Stability against breakup of d d d̄ π⁻

Four point charges move in continuous three-dimensional space, with H = Σ pᵢ²/2mᵢ + Σᵢ<ⱼ qᵢqⱼ/rᵢⱼ and ħ = 1. Particles 1 to 4 are d, d, d̄, π⁻, with charges +1, +1, −1, −1 and masses 17.75, 17.75, 17.75, 1.321 in muon masses, so that energies are in muonic hartree. Only Coulomb forces act, and nothing decays. E is the bottom of the spectrum, at zero total momentum, with identical particles symmetric in space. Labels such as 13 name groups of particles. Is there a bound state, and by how much?

All bounds are rounded outwards (lower ones down, upper ones up), with T and the required −V rounded up. Percentages come from the printed numbers and, except the first trial function's, are rounded down.

By the HVZ theorem the continuum starts at the lowest breakup into two fragments. A trial energy proves binding only against lower bounds on those. A fragment with no attraction counts as 0, and a pair with attraction −g/r and ν = 1/mᵢ + 1/mⱼ has −g²/(2ν). Triples are bounded below by a verified local energy (Barta) or by their pairs. Upper bounds come from Gaussians or from their own breakups. Rounded outwards:
13 (d d̄), 23: g = 1, ν = 1/17.75 + 1/17.75, energy −4.4375
14 (d π⁻), 24: g = 1, ν = 1/17.75 + 1/1.321, energy [−0.6148, −0.6147]
123 (d d d̄): [−4.6810, −4.6505], at least 4.8% below its pair 13
124 (d d π⁻): [−0.6861, −0.6844], at least 11% below its pair 14
134 (d d̄ π⁻), 234: [−4.4440, −4.4375], not shown to be below its pair 13

The breakups, up to symmetry, are:
fragments | their charges | energy
13 + 24 | 0, 0 | [−5.0523, −5.0522]
123 + 4 | +1, −1 | [−4.6810, −4.6505]
134 + 2 | −1, +1 | [−4.4440, −4.4375]
124 + 3 | +1, −1 | [−0.6861, −0.6844]
12 + 34 | +2, −2 | 0
The lowest is 13 + 24.

A first trial function is exp(−Σ aᵢⱼrᵢⱼ²), with a₁₃ = a₂₃ = 9.3, a₁₄ = a₂₄ = 0.21 and the rest zero. Its kinetic energy is (3/2)Σaν ≈ (3/2)(2 × 9.3 × 0.1127 + 2 × 0.21 × 0.8133) ≈ 3.66. Each ⟨1/r⟩ is √(8/(πΩ)), where Ω is the pair's resistance in a network of conductances aᵢⱼ: Ω₁₂ = 0.2103, Ω₁₃ = Ω₂₃ = 0.1063, Ω₁₄ = Ω₂₄ = 2.434, Ω₃₄ = 2.435. The potential energy is 3.480 − 2 × 4.894 − 2 × 1.023 + 1.023 ≈ −7.33. The total, about −3.67, is 27% short of −5.0523.

Sums of such Gaussians, symmetrized and with every aᵢⱼ locally optimized as a random search adds terms, under a growing cap on their widths, give in ball arithmetic the upper bounds U. Margins are relative, and rounded down.
Gaussians | U | margin below −5.0523 | seconds
1 | −4.41 | −12.8% | 0.02
3 | −5.03 | −0.442% | 0.07
8 | −5.21 | 3.12% | 0.2
20 | −5.2602 | 4.11% | 0.9
60 | −5.2711 | 4.33% | 2.5
200 | −5.2719 | 4.34% | 12

U first passes −5.0523 with eight Gaussians. The system is bound, by at least 0.219. A separate splitting of H into triples gives E ≥ −5.791, so the binding energy is at most 0.739.

In the last trial state (⟨1/r⟩ is rounded so as to raise the energy, and ⟨r⟩ is uncertified):
pairs | qᵢqⱼ | ⟨1/r⟩ | ⟨r⟩ | ⟨r⟩ of the pair alone
12 | +1 | 2.7984 | 0.474 | –
13, 23 | −1 | 6.0550 | 0.306 | 0.169
14, 24 | −1 | 1.1747 | 1.24 | 1.22
34 | +1 | 1.1174 | 1.26 | –
Its potential energy is thus V ≤ −10.543, and its kinetic energy is found to be T ≤ 21.355/m₁ + 21.355/m₂ + 40.586/m₃ + 0.76527/m₄. For other masses the same state, best dilated, gives E ≤ −V²/(4T). That proves binding if it's below each breakup whose fragments don't have opposite charges, since a 1/r tail binds any that do. For example:
change | T | E ≤ | those breakups ≥ | verdict
m₁ × 0.8 | 5.5729 | −4.986 | −5.042 (14 + 23) | undecided
m₁ × 1.25 | 5.0315 | −5.522 | −5.546 (13 + 24) | undecided
m₃ × 0.8 | 5.8437 | −4.755 | −4.560 (13 + 24) | bound
m₃ × 1.25 | 4.8148 | −5.771 | −5.546 (13 + 24) | bound
m₄ × 0.8 | 5.4169 | −5.130 | −4.937 (13 + 24) | bound
m₄ × 1.25 | 5.1562 | −5.389 | −5.193 (13 + 24) | bound
m₁ and m₂ × 0.8 | 5.8736 | −4.731 | −4.549 (13 + 24) | bound
m₁ and m₂ × 1.25 | 4.7909 | −5.800 | −5.554 (13 + 24) | bound
At the original masses it's enough that −V ≥ 10.323 > √(4 × 5.2721 × 5.0523). The repulsions add up to at most 3.916 and can only raise thresholds, so they could all be 5.6% stronger.

Suppose that only one level of the trial state's symmetry lay below ρ = −5.0523, which isn't proved. With the state's variance of 0.560 and ρ − U ≥ 0.219, Temple's inequality would give E ≥ −5.271906 − 0.560/0.219 ≥ −7.83, no better than −5.791. A further calculation, which weights the residual by the inverse kinetic energy (Lehmann and Goerisch), would give −5.27299. Without the hypothesis, this shows only that some level lies between that value and ρ.